Exactly solvable pieces for the spin-1 Heisenberg model on a bond-depleted face-centred cubic lattice, J = (1, 1, 1)

Spins 1 sit on an infinite face-centred cubic lattice with 1/6 of its bonds removed. Its 3D cell has four sites (A1 to A4), and A2(−1,0,0) is A2 shifted by (−1,0,0) cells. Each cell's 20 bonds form three symmetry classes:
class 1, J₁ = 1: A1–A2, A1–A2(−1,0,0), A1–A2(0,0,1), A1–A2(0,−1,1), A3–A4, A3–A4(−1,0,0), A3–A4(0,0,1), A3–A4(0,−1,1) (making separate nets)
class 2, J₂ = 1: A1–A4(0,0,1), A1–A4(−1,0,1), A2–A3, A2–A3(0,1,0) (making chains)
class 3, J₃ = 1: A1–A3, A1–A3(−1,0,0), A1–A3(0,1,0), A1–A3(−1,1,0), A2–A4, A2–A4(−1,0,0), A2–A4(0,1,0), A2–A4(−1,1,0) (making sheets)
H = Σ J Sᵢ·Sⱼ counts each bond once, with ħ = 1. Bound the ground-state energy per site, e.

Decimal bounds are rounded outwards (lower ones down, upper ones up). Gaps and percentages come from the printed numbers.

Let cₖ be the mean of ⟨S·S⟩ over class k. The classes have 2, 1 and 2 bonds per site, so e = 2c₁ + c₂ + 2c₃. An operator inequality on a small piece, averaged over its symmetry copies, constrains c₁, c₂ and c₃ in any state. Minimizing e under such constraints gives a lower bound. A piece's sites are numbered as listed, and a sum of spins shares its letter with its quantum number.

Single bonds allow −2 ≤ c₁, c₂, c₃ ≤ 1, so e ≥ −10, with the optimum c = (−2, −2, −2).

Stars.
(a) On the ten-arm star {A1, A2, A3, A2(−1,0,0), A2(0,0,1), A3(−1,0,0), A3(0,1,0), A4(0,0,1), A2(0,−1,1), A3(−1,1,0), A4(−1,0,1)}, K = S₂+…+S₁₁ and T = S₁+K give S₁·K = (1/2)T(T+1) − (1/2)K(K+1) − 1, with minimum −11 at (K, T) = (10, 9) (next −10 at (9, 8), then −9 at (8, 7)). Its bonds 1–2, 1–4, 1–5, 1–9 (class 1), 1–8, 1–11 (class 2) and 1–3, 1–6, 1–7, 1–10 (class 3) give 4c₁ + 2c₂ + 4c₃ ≥ −11, which the last optimum's −20 violates.
By (a), e = (1/2)(4c₁ + 2c₂ + 4c₃) ≥ −11/2, now at c = (−1, −1, −5/4).

Simplices.
(b) On the triangle {A1, A2, A3}, T = S₁+S₂+S₃ gives S₁·S₂ + S₁·S₃ + S₂·S₃ = (1/2)T(T+1) − 3, with minimum −3 at T = 0 (next −2 at 1, then 0 at 2). Its bonds 1–2 (class 1), 2–3 (class 2) and 1–3 (class 3) give c₁ + c₂ + c₃ ≥ −3, which the last optimum's −13/4 violates.
The new optimum also rests on a piece of an earlier kind.
(c) On the eight-arm star {A1, A2, A3, A2(−1,0,0), A2(0,0,1), A3(−1,0,0), A3(0,1,0), A2(0,−1,1), A3(−1,1,0)}, K = S₂+…+S₉ and T = S₁+K give S₁·K = (1/2)T(T+1) − (1/2)K(K+1) − 1, with minimum −9 at (K, T) = (8, 7) (next −8 at (7, 6), then −7 at (6, 5)). Its bonds 1–2, 1–4, 1–5, 1–8 (class 1) and 1–3, 1–6, 1–7, 1–9 (class 3) give 4c₁ + 4c₃ ≥ −9, which the last optimum's −9 just meets.
By (c) and (b), e = (1/4)(4c₁ + 4c₃) + (c₁ + c₂ + c₃) ≥ −9/4 − 3 = −21/4, now at c = (−1, −3/4, −5/4).

Complete multipartite pieces gain nothing, as c = (−1, −3/4, −5/4) still satisfies all 8 inequalities kept for these pieces, which aren't listed here.

Pieces with weighted inner bonds.
(d) On the 6-site piece {A1, A4(0,0,1), A3, A2(0,0,1), A3(0,1,0), A2(0,−1,1)}, K = S₁+S₂, L = S₃+S₄+S₅+S₆ and T = K+L give 2K·L + 5S₁·S₂ = T(T+1) − L(L+1) + (3/2)K(K+1) − 10, with minimum −15 at (K, L, T) = (1, 4, 3) and (2, 4, 2) (next −13 at (1, 3, 2)). Its bonds 1–4, 1–6, 2–3, 2–5 (class 1), 1–2 (class 2) and 1–3, 1–5, 2–4, 2–6 (class 3), counted with their weights, give 8c₁ + 5c₂ + 8c₃ ≥ −15, which the last optimum's −87/4 violates.
(e) On the 9-site piece {A1, A2(0,0,1), A2(0,−1,1), A2, A3, A3(0,1,0), A2(−1,0,0), A3(−1,0,0), A3(−1,1,0)}, K = S₅+S₆, L = S₄+K, M = S₈+S₉, N = S₇+M, P = S₂+S₃+L+N and T = S₁+P give 3S₁·P + S₇·M + S₄·K = (3/2)T(T+1) − (3/2)P(P+1) + (1/2)N(N+1) − (1/2)M(M+1) + (1/2)L(L+1) − (1/2)K(K+1) − 5, with minimum −23 at (K, L, M, N, P, T) = (2, 2, 2, 2, 6, 5), (2, 2, 2, 3, 7, 6) and (2, 3, 2, 3, 8, 7) (next −22 at (2, 1, 2, 2, 5, 4) and (2, 1, 2, 3, 6, 5)), up to swapping like groups of sites. Its four class-1, four class-2 and four class-3 bonds, counted with their weights, give 12c₁ + 4c₂ + 12c₃ ≥ −23, which the last optimum's −30 violates.
By (d) and (e), e = (1/7)(8c₁ + 5c₂ + 8c₃) + (1/14)(12c₁ + 4c₂ + 12c₃) ≥ −15/7 − 23/14 = −53/14, now at c = (−11/14, 1/7, −33/28).

Trial states give upper bounds.
Put A2 and A3 down and A1 and A4 up in every cell. Then 8 of 8, 0 of 4 and 8 of 8 bonds are antiparallel, so c = (−1, 1, −1) and e ≤ −3.
On each antiparallel bond, with i up and j down, now apply exp(−2iθ SˣᵢSʸⱼ), and write s = sin θ, u = cos θ. These gates commute, and a partner of spin S shortens a site's mean spin by u^(2S). Summing 2S over a site's partners gives m = 16. With g = uᵐ⁻¹, a gated bond's ⟨S·S⟩ is multiplied by gᵢgⱼ + s(gᵢ + gⱼ), and any other's by u^(2S) for each partner that its ends don't share:
  c₁ = −u³⁰ − 2su¹⁵
  c₂ = u¹⁶
  c₃ = −u³⁰ − 2su¹⁵
At s = 0.07, c ≈ (−1.0639, 0.9615, −1.0639) and e ≤ −3.2941.

Each row keeps the pieces above it, except in the last column. Gaps run from the exact fractions above to the −3.2941 of the gated state, relative to its magnitude.
pieces added | inequalities kept for these pieces (the strongest for each left side) | e ≥ | gap | e ≥ from these and single bonds
single bonds | 6 | −10.0000 | 204% | −10.0000
stars | 21 | −5.5000 | 67% | −5.5000
simplices | 1 | −5.2500 | 59% | −7.0000
complete multipartite pieces | 8 | −5.2500 | 59% | −6.2500
pieces with weighted inner bonds | 175 | −3.7858 | 15% | −3.7858
The last column also rests on:
  4c₁ + 4c₂ ≥ −10, from equal weights on the complete bipartite graph of 2 + 4 sites {A1, A3(0,0,1), A2(0,0,1), A4(0,0,1), A2(0,−1,1), A4(−1,0,1)}
  4c₁ + 4c₃ ≥ −10, from equal weights on the complete bipartite graph of 2 + 4 sites {A1, A4(−1,0,0), A2, A3, A2(−1,0,0), A3(−1,0,0)}
  2c₁ + 2c₂ + 4c₃ ≥ −10, from equal weights on the complete bipartite graph of 2 + 4 sites {A1, A1(1,0,0), A2, A3, A3(0,1,0), A4(0,0,1)}
  for simplices, e = c₁ + c₃ + (c₁ + c₂ + c₃) ≥ −2 − 2 − 3 = −7
  for complete multipartite pieces, e = (1/8)(4c₁ + 4c₂) + (1/4)(4c₁ + 4c₃) + (1/4)(2c₁ + 2c₂ + 4c₃) ≥ −5/4 − 5/2 − 5/2 = −25/4
Of the inequalities kept in all rows together, 197 aren't printed above, as no bound in the table needs them.

So −3.7858 ≤ e ≤ −3.2941. The gated state leaves slack 2.7851 in (d) and 1.3124 in (e). Multiplied by 1/7 and 1/14, that is 81% and 19% of the gap of 0.4917. With e ≤ −3.2941, single bonds and the lettered inequalities force c₂ ≥ −1.824.

Varying J₃ alone also uses:
  4c₁ ≥ −5, from equal weights on the four-arm star {A1, A2, A2(−1,0,0), A2(0,0,1), A2(0,−1,1)}
  3c₁ + 2c₂ + 9c₃ ≥ −13, from weights 3 (1–2, 1–3, 1–4, 1–5) and 1 (3–4, 3–5) on the 5-site piece {A1, A3(−1,0,0), A2, A3, A3(0,1,0)}
  8c₁ + 4c₂ + 2c₃ ≥ −12, from weights 2 (1–2, 1–3, 1–4, 1–5, 1–6, 1–7) and 1 (4–5, 6–7) on the 7-site piece {A1, A2, A2(−1,0,0), A2(0,0,1), A4(−1,0,1), A4(0,0,1), A2(0,−1,1)}
  4c₁ + 4c₂ + 8c₃ ≥ −12, from weights 2 (1–2, 1–3, 1–4, 1–5, 1–6, 1–7) and 1 (2–3, 2–4, 5–6, 5–7) on the 7-site piece {A1, A4(0,0,1), A3, A3(0,1,0), A4(−1,0,1), A3(−1,0,0), A3(−1,1,0)}
  12c₁ + 6c₂ + 4c₃ ≥ −18, from weights 3 (1–2, 1–3, 1–4, 1–5, 1–6, 1–7) and 1 (4–6, 4–7, 5–6, 5–7) on the 7-site piece {A1, A2, A2(−1,0,0), A2(0,0,1), A2(0,−1,1), A4(0,0,1), A4(−1,0,1)}
The bound is then a broken line:
J₃ | optimal c | e ≥
0 to 1/4 | (−1, −3/2, 1) | −7/2 + 2J₃
1/4 to 1/3 | (−1, −1, 0) | −3
1/3 to 4/5 | (−5/4, −1/7, −15/28) | −37/14 − (15/14)J₃
4/5 to 1 | (−5/4, 1/7, −5/7) | −33/14 − (10/7)J₃
1 to 5/4 | (−11/14, 1/7, −33/28) | −10/7 − (33/14)J₃
5/4 to 2 | (−3/4, 1/4, −5/4) | −5/4 − (5/2)J₃